Boundary terms in a cluster bound for the ionic Hubbard model on a chain with four-rings, hexagons and six sites per cell at n = 3/2

Spin-½ electrons move on an infinite one-dimensional lattice with sites A, B, C, D, E and F in each cell. Each cell's bonds, with the far end's cell offset in brackets, are of five types:
  α: A–D, A–E(1)
  β: A–F
  γ: B–D, C–E(1)
  δ: B–F, C–F
  ζ: C–E, D–B(1)
Each site has three bonds.

  H = −Σ_bonds t T_ij + Σ_sites [U d_i + ε n_i],

with T_ij = Σ_σ (c†_iσ c_jσ + h.c.), n_i = n_i↑ + n_i↓ and d_i = n_i↑ n_i↓. Here t = 1 and U = 8; ε = 3 on A, B and C; ε = −3 on D, E and F. There are n = 3/2 electrons per site, or 9 per cell, and e is the ground-state energy per site.

Take the cluster A0 B0 C0 E0 F0 E1, with sites numbered 1 to 6 in that order. Sites are named by position, so B1 is site B of cell 1. Which equalities between the means of equivalent operators raise its lower bound on e most, once the weights of H's own terms are optimized?

Bounds are rounded outwards (lower ones down, upper ones up). Gaps and percentages come from the printed numbers.

Averaging a ground state over the lattice's symmetries keeps its energy and gives equivalent terms equal means. The equivalent sites are B ~ C and D ~ E. So if a cluster operator h has the same total coefficient, for each type of term, as one cell of H − μ Σ n_i, then 6e − 9μ = ⟨h⟩, which is at least the lowest level λ of h over all sectors of particle number and Sᶻ. Each bound has its own best μ, and a cluster's means refer to a mixture of the lowest states of h with the right density. The cluster has the bonds α 16, β 15, γ 36, δ 25 35, ζ 34. Equal weights give
  h = −2(T_16 + T_34 + T_36) − (T_15 + T_25 + T_35) + 8(d_1 + d_2 + d_3 + d_4 + d_5 + d_6) + 3(n_1 + n_2 + n_3) − 3(n_4 + n_5 + n_6) − μ[(n_1 + n_2 + n_3 + n_4 + n_5 + n_6)],
and e ≥ 2.0974 at μ ≈ 7.90. The largest sector has 400 states. Some of the means that should agree are (uncertified)
  d_2 0.024, d_3 0.172;
  n_2 1.023, n_3 1.157;
  d_4 0.934, d_6 0.820;
  n_4 1.934, n_6 1.815;
  T_25 0.304, T_35 0.343.
The optimized weights, at μ = 8.19, round to
  h = −2 T_16 − T_15 − 2 T_36 − 0.6 T_25 − 1.4 T_35 − 2 T_34 + 8 d_1 − 0.01 d_2 + 16.01 d_3 + 5.42 d_4 + 10.58 d_6 + 8 d_5 − 5.19 n_1 − 0.1 n_2 − 10.28 n_3 − 6.82 n_4 − 15.56 n_6 − 11.19 n_5.
With 0, 1, 2, … electrons the lowest levels are about 0.00, −16.66, −29.73, −40.19, −47.60, −54.15, −58.28, −60.34, −60.639, −60.640, −60.640, −57.10, −50.28. The proved minimum gives e ≥ [−60.6398 + 8.19 × 9]/6 ≥ 2.1783.

Upper bounds come from trial states. Uncorrelated sites, filled at random so as to minimize just the on-site terms, have energy 2.5. A Hartree–Fock state (local spins up to 0.47, a net spin of 0.08 per site) gives e ≤ 2.2658. Matrix-product states of bond dimension 16, 40 and 100 give e ≤ 2.2574, 2.2566 and 2.2564. A gap is the distance from a lower bound to 2.2564, relative to the energy 2.5 − 2.2564 = 0.2436 gained over the uncorrelated sites.

If operators O₁ and O₂ are equivalent in the lattice, a multiple of O₁ − O₂ may be added to h, and the best one forces ⟨O₁⟩ = ⟨O₂⟩. We write S_i for the spin at i, X_ij = Σ_σ (c†_iσ c_jσ + h.c.) n_i,−σ, Y_ij = Σ_σ (c†_iσ c_jσ + h.c.)(n_i,−σ − n_j,−σ)², S_ij = ½ c†_i σ c_j + h.c. (σ being the Pauli matrices) and R_kij = c†_k↑ c†_k↓ (c_i↓ c_j↑ + c_j↓ c_i↑) + h.c. For the five types of operator whose means disagree most, among simple ones on up to three orbitals, imposing just the most violated relation gives
  n_5 S_1·S_2 − n_5 S_1·S_3, with mean 1.271: e ≥ 2.1848;
  n_5 T_12 − n_5 T_13, with mean 1.039: e ≥ 2.1843;
  n_3 S_1·S_2 − n_2 S_1·S_3, with mean 0.675: e ≥ 2.1845;
  S_1·S_2 − S_1·S_3, with mean 0.646: e ≥ 2.1848;
  d_5 S_1·S_2 − d_5 S_1·S_3, with mean 0.625: e ≥ 2.1848.
Each step below makes such trials and keeps the best, reoptimizing all coefficients. An arrow is a translation, and ~ another symmetry.
step | O₁ | O₂ | their sites | ⟨O₁⟩, ⟨O₂⟩ before | both after | lower bound | its rise as a share of the starting gap
1 | d_5 S_1·S_2 | d_5 S_1·S_3 | F0 A0 B0 ~ F0 A0 C0 | 0.115, −0.510 | −0.371 | 2.1848 | 8.3%
2 | X_12 | X_13 | A0 B0 ~ A0 C0 | −0.161, −0.261 | −0.242 | 2.1856 | 1.0%
3 | S_1·S_25 | S_1·S_35 | A0 B0 F0 ~ A0 C0 F0 | 0.206, 0.146 | 0.141 | 2.1871 | 1.9%
4 | X_32 | X_23 | C0 B0 ~ B0 C0 | 0.005, −0.036 | 0.034 | 2.1875 | 0.5%
5 | X_31 | X_21 | C0 A0 ~ B0 A0 | −0.200, −0.260 | −0.210 | 2.1878 | 0.4%
6 | R_213 | R_312 | B0 A0 C0 ~ C0 A0 B0 | 0.011, −0.012 | −0.001 | 2.1886 | 1.0%
7 | X_25 | X_35 | B0 F0 ~ C0 F0 | 0.302, 0.291 | 0.291 | 2.1891 | 0.6%
8 | Y_13 | Y_12 | A0 C0 ~ A0 B0 | −0.228, −0.255 | −0.236 | 2.1893 | 0.3%
9 | n_3 T_12 | n_2 T_13 | C0 A0 B0 ~ B0 A0 C0 | −0.362, −0.377 | −0.366 | 2.1895 | 0.3%
10 | d_2 T_13 | d_3 T_12 | B0 A0 C0 ~ C0 A0 B0 | −0.032, −0.039 | −0.036 | 2.1902 | 0.9%
11 | n_5 T_12 | n_5 T_13 | F0 A0 B0 ~ F0 A0 C0 | −0.625, −0.632 | −0.629 | 2.1903 | 0.1%
12 | S_3·S_12 | S_2·S_13 | C0 A0 B0 ~ B0 A0 C0 | 0.001, −0.004 | −0.002 | 2.1903 | 0%
13 | R_513 | R_512 | F0 A0 C0 ~ F0 A0 B0 | 0.045, 0.038 | 0.042 | 2.1903 | 0%

Optimizing the weights of H's terms imposes 5 relations and gives 2.1783. Whole families, with P_ij = c†_i↑ c†_i↓ c_j↓ c_j↑ + h.c., add to that:
family | more relations | lower bound | share of that gap closed
+ n_k S_i·S_j | 5 | 2.1872 | 11%
+ X_ij | 5 | 2.1872 | 11%
+ d_k S_i·S_j | 5 | 2.1872 | 11%
+ S_k·S_ij | 5 | 2.1866 | 11%
+ d_k T_ij | 5 | 2.1862 | 10%
+ n_k T_ij | 5 | 2.1862 | 10%
+ S_i·S_j | 2 | 2.1856 | 9.3%
+ Y_ij | 2 | 2.1854 | 9.1%
+ T_ij | 1 | 2.1843 | 7.7%
+ R_kij | 5 | 2.1837 | 6.9%
+ d_i d_j | 2 | 2.1827 | 5.6%
+ n_i d_j | 5 | 2.1827 | 5.6%
+ n_i n_j | 2 | 2.1821 | 4.9%
+ P_ij | 2 | 2.1813 | 3.8%
+ n_k n_i n_j | 1 | 2.1785 | 0.3%
+ the families on up to two orbitals together | 21 | 2.1900 | 15%
+ the families on up to three orbitals together | 52 | 2.1910 | 16%
The first eight families' largest mismatches at the optimized weights are n_5 S_1·S_2 0.233 against n_5 S_1·S_3 −1.038; X_12 0.115 against X_13 −0.313; d_5 S_1·S_2 0.115 against d_5 S_1·S_3 −0.510; S_3·S_15 0.197 against S_2·S_15 −0.036; d_5 T_12 0.071 against d_5 T_13 −0.395; n_5 T_12 0.204 against n_5 T_13 −0.835; S_1·S_2 0.118 against S_1·S_3 −0.528; Y_12 0.010 against Y_13 −0.302.
The last row took 4 s from a warm start, and the 13 chosen relations reach 94% of its gain over their starting point.

The gap 0.0654 of the best bound splits among the terms of H by the difference of their uncertified means:
term | coefficient per site | mean in the bound | in the best trial state | part of the gap
d_i on A | 4/3 | 0.0999 | 0.0811 | −0.025
n_i on A | 0.5 | 1.0933 | 1.0772 | −0.008
d_i on B and C | 8/3 | 0.1029 | 0.0727 | −0.081
n_i on B and C | 1 | 1.0924 | 1.0699 | −0.023
d_i on D and E | 8/3 | 0.9029 | 0.9296 | 0.071
n_i on D and E | −1 | 1.9016 | 1.9290 | −0.027
d_i on F | 4/3 | 0.9196 | 0.9259 | 0.008
n_i on F | −0.5 | 1.9188 | 1.9252 | −0.003
T_ij on α bonds | −1/3 | 0.5026 | 0.3173 | 0.062
T_ij on β bonds | −1/6 | 0.3714 | 0.3600 | 0.002
T_ij on γ bonds | −1/3 | 0.3817 | 0.3309 | 0.017
T_ij on δ bonds | −1/3 | 0.3281 | 0.3115 | 0.006
T_ij on ζ bonds | −1/3 | 0.4868 | 0.2878 | 0.066

Result: 2.1910 ≤ e ≤ 2.2564, a gap of 27%. The lower bound comes from adding the families on up to three orbitals together, by a separate certificate that is not shown. The best mean-field energy found, 2.2658, is too high by 0.0094 to 0.0748.